Temple's bound with a proved gap for a 12-site piece of the triangular lattice in the Hubbard model

The sites, with one orbital each, lie on a triangular grid:

     1   2
   3       4   5   6
 7   8   9  10  11
          12

The 18 nearest-neighbour bonds are 1–2, 4–5–6, 7–8–9–10–11, 1–3, 2–4, 3–7, 3–8, 4–9, 4–10, 5–10, 5–11, 6–11, 9–12 and 10–12. The Hamiltonian is H = −t Σ hᵢⱼ + U Σ nᵢ↑nᵢ↓, where hᵢⱼ = Σσ (c†ᵢσ cⱼσ + h.c.) hops along a bond. Here t = 1 and U = 3, so energies are in units of t.

With six electrons and total spin 0, this finite lattice model has 15,730 multiplets, with energies E₀ ≤ E₁ ≤ …. We bound E₀ from both sides, using only products of the Hamiltonian with vectors.

Bounds are rounded outwards: lower ones (including Temple's ρ) down, and upper ones (the mean energies) up. Differences and percentages come from the printed numbers.

Temple's inequality says that a state with mean energy m and variance σ² gives E₀ ≥ m − σ²/(ρ − m), provided that m < ρ ≤ E₁. It follows from ⟨(H − E₀)(H − ρ)⟩ ≥ 0. A Ritz value for E₁ is an upper bound, so it can't serve as ρ. But the repulsion is positive, so no level Eⱼ falls as U grows, and at U = 0 all are known. The one-electron levels are −3.5005, −2.3166, −1.5669, −1.2922, −0.2434, 0.3404, 0.6912, 0.8131, 1.4086, 1.5288, 1.8979 and 2.2398. Listing their occupations from the lowest up, the free singlets begin:

level | occupations | energy
E₀ | 222 | −14.7680
E₁ | 2211 | −14.4933
E₂ | 2202 | −14.2186
E₃ | 2121 | −13.7436
E₄ | 2112 | −13.4689
E₅ | 22101 | −13.4445
E₆ | 22011 | −13.1698
E₇ | 221001 | −12.8607
E₈ | 2022 | −12.7192

The free E₁ gives ρ = −14.494, but at U = 3 the best trial state has m = −12.9477279, which is above it. So start from E₈ ≥ −12.720 and raise U in steps, with the start and the steps planned from the numerical low spectrum up to the final U. Eⱼ ≥ x means that at most j levels lie below x, so finding i of them in a window under x leaves at most j − i below the window, there and at all larger U. Residuals verify each value to 10⁻⁴ (0.9 s in all, without the planning).

U | known | eigenvalues found below that | conclusion
0.1 | E₈ ≥ −12.720 | −12.7655 | E₇ ≥ −12.766
0.5 | E₇ ≥ −12.766 | −12.7774 | E₆ ≥ −12.778
0.85 | E₆ ≥ −12.778 | −12.7942, −12.8388 | E₄ ≥ −12.839
1.4 | E₄ ≥ −12.839 | −12.8457 | E₃ ≥ −12.846
2 | E₃ ≥ −12.846 | −12.8564 | E₂ ≥ −12.857
3 | E₂ ≥ −12.857 | −12.8910 | E₁ ≥ −12.892

So ρ = −12.892 is valid at U = 3, whereas such a chain from E₆ or E₇ is estimated to end near −13.33 or −12.97. The trial states are Lanczos vectors grown from the free ground singlet, which has Σ⟨nᵢ↑nᵢ↓⟩ = 0.0142 + 0.0010 + 0.1338 + 0.0372 + 0.1050 + 0.0805 + 0.0599 + 0.0752 + 0.1286 + 0.0865 + 0.0905 + 0.0440 = 0.8564, and so m ≈ −14.7680 + 3×0.8564. The tridiagonal matrix begins with −12.20, −4.24, 0.07, −0.72, 3.40 on its diagonal and 2.26, 3.41, 6.12, 7.12 beside it. Lehmann's bound is Temple's for the vector of the same Krylov space that makes it highest. Widths are shares of the 0.750 that m gains in all.

Lanczos steps | m ≥ E₀ | σ² | ρ − m | Temple | width | Lehmann | width
0 | −12.198 | 5.12 | −0.694 | no bound | – | no bound | –
1 | −12.797 | 0.762 | −0.095 | no bound | – | no bound | –
2 | −12.862 | 0.205 | −0.030 | no bound | – | no bound | –
3 | −12.884 | 0.127 | −0.008 | no bound | – | no bound | –
4 | −12.896709 | 0.0724 | 0.004709 | −28.3 | 2054% | −24.8 | 1587%
6 | −12.910 | 0.0288 | 0.018 | −14.51 | 213% | −13.66 | 100%
8 | −12.9155 | 0.0143 | 0.0235 | −13.53 | 82% | −13.14 | 30%
10 | −12.9185 | 0.00735 | 0.0265 | −13.20 | 38% | −13.009 | 12%
12 | −12.920 | 0.00433 | 0.028 | −13.08 | 21% | −12.963 | 5.7%
15 | −12.9238 | 0.0182 | 0.0318 | −13.50 | 77% | −12.951 | 3.6%
20 | −12.9422 | 0.0113 | 0.0502 | −13.17 | 30% | −12.9489 | 0.89%
25 | −12.94721 | 0.00271 | 0.05521 | −12.997 | 6.6% | −12.9485 | 0.17%
30 | −12.94771 | 0.000058 | 0.05571 | −12.9488 | 0.15% | −12.94802 | 0.041%
40 | −12.9477279 | 0.000000014 | 0.0557279 | −12.947729 | 0.00015% | −12.947729 | 0.00015%

Taking E₀ ≈ −12.9477279, after 25 steps the upper bound is off by 0.00052 and Temple's by 0.049. The inequality allows the admixed states to sit at ρ, 0.0557 above E₀, while their typical excitation energy σ²/(m − E₀) is 0.00271/0.00052 ≈ 5.2. Temple's result is −12.947729 ≤ E₀ ≤ −12.9477279. This singlet is nondegenerate, with the next at least 0.0557279 higher.